Spin conditions in density-matrix bounds: 1,2-dithiete (C₂H₂S₂) with S1–S2 at 2.3 Å, (8e, 7o)

The model geometry is planar C2v, with these bond lengths in Å: C1–C2 1.35; C1–S2, C2–S1 1.76; S1–S2 2.12; C1–H1, C2–H2 1.08. Angle: H1–C1–C2 132°. From there S1–S2 is set to 2.3 Å, with the other exactly given coordinates fixed. H is the Coulomb Hamiltonian of 8 electrons in the 7 natural orbitals of a CASSCF/6-31G solution, averaged equally over ³B₁ and ¹A₁, with 19 inner orbitals (8 a₁, 1 a₂, 2 b₁, 8 b₂) kept full. This finite model is defined by its integrals in double precision, and its lower bounds say nothing about the continuum.

Orbitals (C2v labels; main atomic weights):
1 (a₁): σ(C1–C2); C 2p 73%, C 2s 23%
2 (a₁): σ(S1–S2); S 3p 96%
3 (b₁): π(C1–C2); C 2p 97%
4 (a₂): π*(S1–S2); S 3p 93%
5 (b₂): σ*(S1–S2); S 3p 94%
6 (a₂): π*(C1–C2); C 2p 93%
7 (b₂): σ*(C1–C2); C 2p 51%, C 2s 46%

The determinant Φ with occupations |2221100⟩ and unpaired spins up lies at −871.6639 hartree. E is H's lowest triplet eigenvalue, in millihartree (mEh) from there, and −E will be called the correlation energy. How much does each way of imposing the spin tighten the lower bound, and can the bounds order the triplet and the singlet of this H?

Energy bounds are rounded outwards (lower ones down, upper ones up), unless marked ≈. The gaps and percentages that follow come from the printed numbers.

⟨H⟩ is linear in the one- and two-electron density matrices (the moments), so its minimum under conditions that every state obeys is a lower bound, here certified in interval arithmetic. The minimizing moments are called the optimum. With annihilators a, occupations n = a†a and their total N, ⟨B†B⟩ ≥ 0 for any linear combination B of monomials aa (D), a†a† (Q) or a†a (G). For aaa (T1) or a†aa (T2), the three-electron terms cancel in ⟨B†B + BB†⟩ ≥ 0. T2′ is ⟨B†B + CC†⟩ ≥ 0, where C is of type a†aa and B adds single annihilators to it.

Full CI (150 ³B₁ functions) gives a state Ψ with the leading weights |2221100⟩ 0.942, |2201120⟩ 0.035, |1211111⟩ 0.0096, |2202110⟩ 0.0062, |0221102⟩ 0.0033, |2111210⟩ 0.0019 and occupations 1.982, 1.997, 1.904, 1.007, 1.003, 0.089, 0.018. Ψ proves E ≤ −63.825 and is numerically exact, so a lower bound's gap to that is its own slack. The lowest singlet (¹A₁, led by |2222000⟩ 0.901, |2022200⟩ 0.046) is at most −172.217, the lowest quintet (⁵A₂, led by |2211110⟩ 0.991, |0211112⟩ 0.0044) is at most 133.5 and the lowest septet (⁷B₁, led by |1211111⟩ 0.705, |2111111⟩ 0.295) is at most 999.8.

With only ⟨X(N − 8)⟩ = 0, for X = 1 or a†a, every spin is admitted, so the singlet caps the bound at −172.217. ⟨X(S_z − 1)⟩ = 0 admits every S ≥ 1. ⟨S²⟩ = 2 on spin-averaged moments admits mixtures, such as 2/3 singlet and 1/3 quintet (2/3×0 + 1/3×6 = 2). Those trial states give 2/3×(−172.217) + 1/3×133.5 ≈ −70.3, which is below E and caps that bound. One can also fix ⟨S²⟩ together with any S_z of the triplet. In the top component, S_z = 1, which is Ψ's and has 5 ↑ and 3 ↓ electrons, ⟨S₋S₊⟩ = 2 − 1×2 = 0, so ⟨XS₊⟩ = 0 as well.

Lower bounds on E, with gaps over the correlation energy:
imposed | moments | DQG | DQG+T1 | DQG+T1+T2′ | seconds | ⟨S²⟩ at DQG
no spin | 197 | −176.3 (176%) | −173.8 (172%) | −172.4 (170%) | 0.3/0.2/1 | 0.01
S², averaged | 197 | −92.4 (45%) | −79.66 (25%) | −73.36 (15%) | 0.08/0.1/0.7 | 2.00
S_z = 1 alone | 483 | −66.60 (4.3%) | −64.967 (1.8%) | −63.927 (0.16%) | 0.2/0.5/4.0 | 2.00
S², S_z = 0 | 483 | −92.4 (45%) | −79.45 (24%) | −72.89 (14%) | 0.4/0.7/3.9 | 2.00
S², S_z = 1, S₊ | 483 | −66.58 (4.3%) | −64.953 (1.8%) | −63.924 (0.16%) | 0.3/0.7/4.4 | 2.00

The top component closes 90% of the averaged DQG gap. In a true triplet, the projection theorem gives that component's n↑, n↓ = n/2 ± 1/2 ⟨s·S⟩ for an orbital with occupation n and spin s. At the DQG optima (uncertified):
orbital | n↑, n↓ in Ψ | top component | averaged n | averaged ⟨s·S⟩ | implied n↑, n↓
1 | 0.991, 0.991 | 0.990, 0.990 | 1.973 | 0.014 | 0.994, 0.980
2 | 1.000, 0.997 | 0.999, 0.992 | 1.913 | 0.013 | 0.963, 0.950
3 | 0.952, 0.952 | 0.948, 0.944 | 1.656 | 0.401 | 1.029, 0.628
4 | 1.000, 0.007 | 0.999, 0.016 | 1.598 | 0.568 | 1.083, 0.515
5 | 1.000, 0.003 | 0.999, 0.005 | 0.501 | 0.614 | 0.558, −0.057
6 | 0.048, 0.041 | 0.055, 0.043 | 0.333 | 0.381 | 0.357, −0.024
7 | 0.009, 0.009 | 0.010, 0.010 | 0.026 | 0.008 | 0.017, 0.009
No triplet has n₃↑ = 1.029, n₄↑ = 1.083, n₅↓ = −0.057 or n₆↓ = −0.024.

Even in the top component, the DQG optimum violates T1, for example on orbitals 1 [σ(C1–C2)], 3 [π(C1–C2)] and 7 [σ*(C1–C2)]. Take B₁ = a₇↓a₃↑a₁↓ and B₂ = a₇↑a₃↓a₁↓ (braces are anticommutators).
rounded mean of | Ψ | DQG
{B₁†, B₁} = n₁↓n₃↑n₇↓ + (1−n₁↓)(1−n₃↑)(1−n₇↓) = 1 − n₁↓ − n₃↑ − n₇↓ + n₁↓n₃↑ + n₁↓n₇↓ + n₃↑n₇↓ | 0.0015 | 0.0002
{B₂†, B₂} = n₁↓n₃↓n₇↑ + (1−n₁↓)(1−n₃↓)(1−n₇↑) | 0.0023 | −0.0001
{B₁†, B₂} = [n₁↓ + (1−n₁↓)]a†₃↑a†₇↓a₇↑a₃↓ = a†₃↑a†₇↓a₇↑a₃↓ | 0.0016 | 0.0019
The last column's −0.0001 for B₂ is already impossible, and the cross term makes it worse. For B = B₁ − B₂, ⟨B†B + BB†⟩ = 0.0002 − 0.0001 − 2×0.0019 = −0.0037, against 0.0006 in Ψ. Alone, this 2×2 block gives E ≥ −66.52, closing 2.2% of the gap.

There too, the DQG optimum violates T2, for example on orbitals 1 [σ(C1–C2)], 6 [π*(C1–C2)] and 7 [σ*(C1–C2)]. Take B₁ = a†₆↑a₇↓a₁↑ and B₂ = a†₆↓a₇↓a₁↓.
rounded mean of | Ψ | DQG
{B₁†, B₁} = n₁↑(1−n₆↑)n₇↓ + (1−n₁↑)n₆↑(1−n₇↓) = n₆↑ − n₁↑n₆↑ + n₁↑n₇↓ − n₆↑n₇↓ | 0.0025 | 0.0011
{B₂†, B₂} = n₁↓(1−n₆↓)n₇↓ + (1−n₁↓)n₆↓(1−n₇↓) | 0.0018 | 0.0010
{B₁†, B₂} = −[n₇↓ + (1−n₇↓)]a†₁↑a†₆↓a₆↑a₁↓ = −a†₁↑a†₆↓a₆↑a₁↓ | −0.0016 | −0.0025
In the last column the cross term's size exceeds the Cauchy–Schwarz limit √(0.0011×0.0010) = 0.0010. For B = B₁ + B₂, ⟨B†B + BB†⟩ = 0.0011 + 0.0010 − 2×0.0025 = −0.0029, against 0.0011 in Ψ. Alone, this 2×2 block gives E ≥ −66.52, closing 2.2% of the gap.

With averaged moments, the DQG optimum violates T1, for example on orbitals 3 [π(C1–C2)], 4 [π*(S1–S2)] and 6 [π*(C1–C2)]. Take B₁ = a₆↑a₄↑a₃↓ and B₂ = a₆↑a₄↓a₃↑.
rounded mean of | averaged Ψ | DQG
{B₁†, B₁} = n₃↓n₄↑n₆↑ + (1−n₃↓)(1−n₄↑)(1−n₆↑) = 1 − n₃↓ − n₄↑ − n₆↑ + n₃↓n₄↑ + n₃↓n₆↑ + n₄↑n₆↑ | 0.006 | 0.036
{B₂†, B₂} = n₃↑n₄↓n₆↑ + (1−n₃↑)(1−n₄↓)(1−n₆↑) | 0.001 | 0.020
{B₁†, B₂} = [n₆↑ + (1−n₆↑)]a†₃↓a†₄↑a₄↓a₃↑ = a†₃↓a†₄↑a₄↓a₃↑ | 0.000 | 0.055
In the last column the cross term's size exceeds the Cauchy–Schwarz limit √(0.036×0.020) = 0.027. For B = B₁ − B₂, ⟨B†B + BB†⟩ = 0.036 + 0.020 − 2×0.055 = −0.054, against 0.007 in the averaged Ψ.

The singlet is bounded with averaged moments and ⟨S²⟩ = 0. With the top component's bounds and the two trial energies, that encloses its height above the triplet.
conditions | singlet ≥ | at least | at most
DQG | −176.01 | −176.01 − (−63.825) = −112.185 | −172.217 − (−66.58) = −105.637
DQG+T1 | −173.693 | −173.693 − (−63.825) = −109.868 | −172.217 − (−64.953) = −107.264
DQG+T1+T2′ | −172.375 | −172.375 − (−63.825) = −108.550 | −172.217 − (−63.924) = −108.293
DQG proves that the singlet is the lower of the two in these orbitals, and the last rung pins the splitting to a width of 0.257, or 0.24% of the trial energies' difference.